The first light-hole miniband of a GaAs/AlGaAs superlattice with three layers in 11.5 nm

At zero in-plane momentum, a light hole's envelope u(z) has H = −(d/dz) p (d/dz) + V, with p = (38.1/m) meV nm² for a relative mass m. These model layers repeat without end:

layer | material | d (nm) | V (meV) | m
1 | Al0.2Ga0.8As | 2.5 | 100 | 0.11
2 | GaAs | 6 | 0 | 0.09
3 | Al0.1Ga0.9As | 3 | 50 | 0.1

Enclose miniband 1 for all Bloch vectors, in meV.

All bounds are rounded outwards (lower ones down, upper ones up). Widths, gaps and percentages come from the printed bounds.

A free (Neumann) cut lets u jump, so it can only lower the levels. A hard (Dirichlet) one forces u = 0, and can only raise them. Neither leaves any dependence on the Bloch vector. Cutting all three interfaces leaves boxes with levels V + p(jπ/d)², from j = 0 if free and j = 1 if hard. Here p ≈ 346.4, 423.3, 381.0 and pπ²/d² ≈ 547.0, 116.1, 417.8. Rounded outwards, the free levels start 0, 50 and the hard ones 117, 465.

Each level is certified by a count. A layer's solution with end values u and w gives ⟨H − E⟩ = a(u² + w²) − 2buw, where q = √(|E − V|/p), a = pq cot qd and b = pq/sin qd (hyperbolic if E < V). Adding these forms gives an exact Schur complement, a cyclic matrix in which neighbouring interfaces couple by −b (the last by +b if u is antiperiodic). So the levels below E number Σ ⌊qd/π⌋, over layers with E > V, plus that matrix's negative pivots (Wittrick–Williams).

By Floquet theory the bottom of miniband 1 is the first periodic level. At E = 25.8, with p and q unrounded in the later columns:

layer | E − V | q | qd | a | b
1 | −74.2 | 0.4628 | 1.157 | 195.48 | 111.86
2 | 25.8 | 0.2469 | 1.481 | 9.39 | 104.93
3 | −24.2 | 0.2520 | 0.756 | 150.33 | 115.66

From the interface before layer 1, the diagonal is 345.81, 204.87, 159.72 and the corner entry −115.66. These rounded entries have pivots 346, 169, 0.92, of the same signs as the exact ones, so the count is 0 + 0 = 0 and the bottom is above 25.8.

The top of miniband 1 is the first antiperiodic level. At E = 38:

layer | E − V | q | qd | a | b
1 | −62 | 0.4231 | 1.058 | 186.73 | 115.73
2 | 38 | 0.2996 | 1.798 | −29.27 | 130.17
3 | −12 | 0.1775 | 0.532 | 138.78 | 121.19

From the interface before layer 1, the diagonal is 325.51, 157.46, 109.51 and the corner entry 121.19. These rounded entries have pivots 326, 116, −0.81, of the same signs as the exact ones, so the count is 0 + 1 = 1 and the top is below 38.

Bisecting on the same count gives the levels for each choice of cut:

cut at | bottom ≥ | top ≤ | excess over the last row's width | time
every interface | 0 | 117 | 871% | –
middle of layer 1 only | 24.5 | 39.8 | 27% | 46 ms on average
middle of layer 2 only | 25.0 | 83.8 | 388% | –
middle of layer 3 only | 22.1 | 43.6 | 78% | –
no cut | 25.88 | 37.93 | – | 35 ms

The free cut in layer 1 loses about 1.4 at the bottom. Adding γu² just after it and subtracting γu² just before it changes nothing in the uncut crystal, but makes the bound 25.54 at γ = 25, 25.88 at γ = 50 and 23.81 at γ = 100 meV nm. These γ are chosen from the uncut crystal's edge state, as about half, once and twice its p(du/dz)/u ≈ 50.2 there.

With no cut, the bottom is also at most 25.89 and the top at least 37.92, so the width lies in [12.03, 12.05]. Miniband 2 starts in [85.97, 85.98], so the gap above lies in [48.04, 48.06].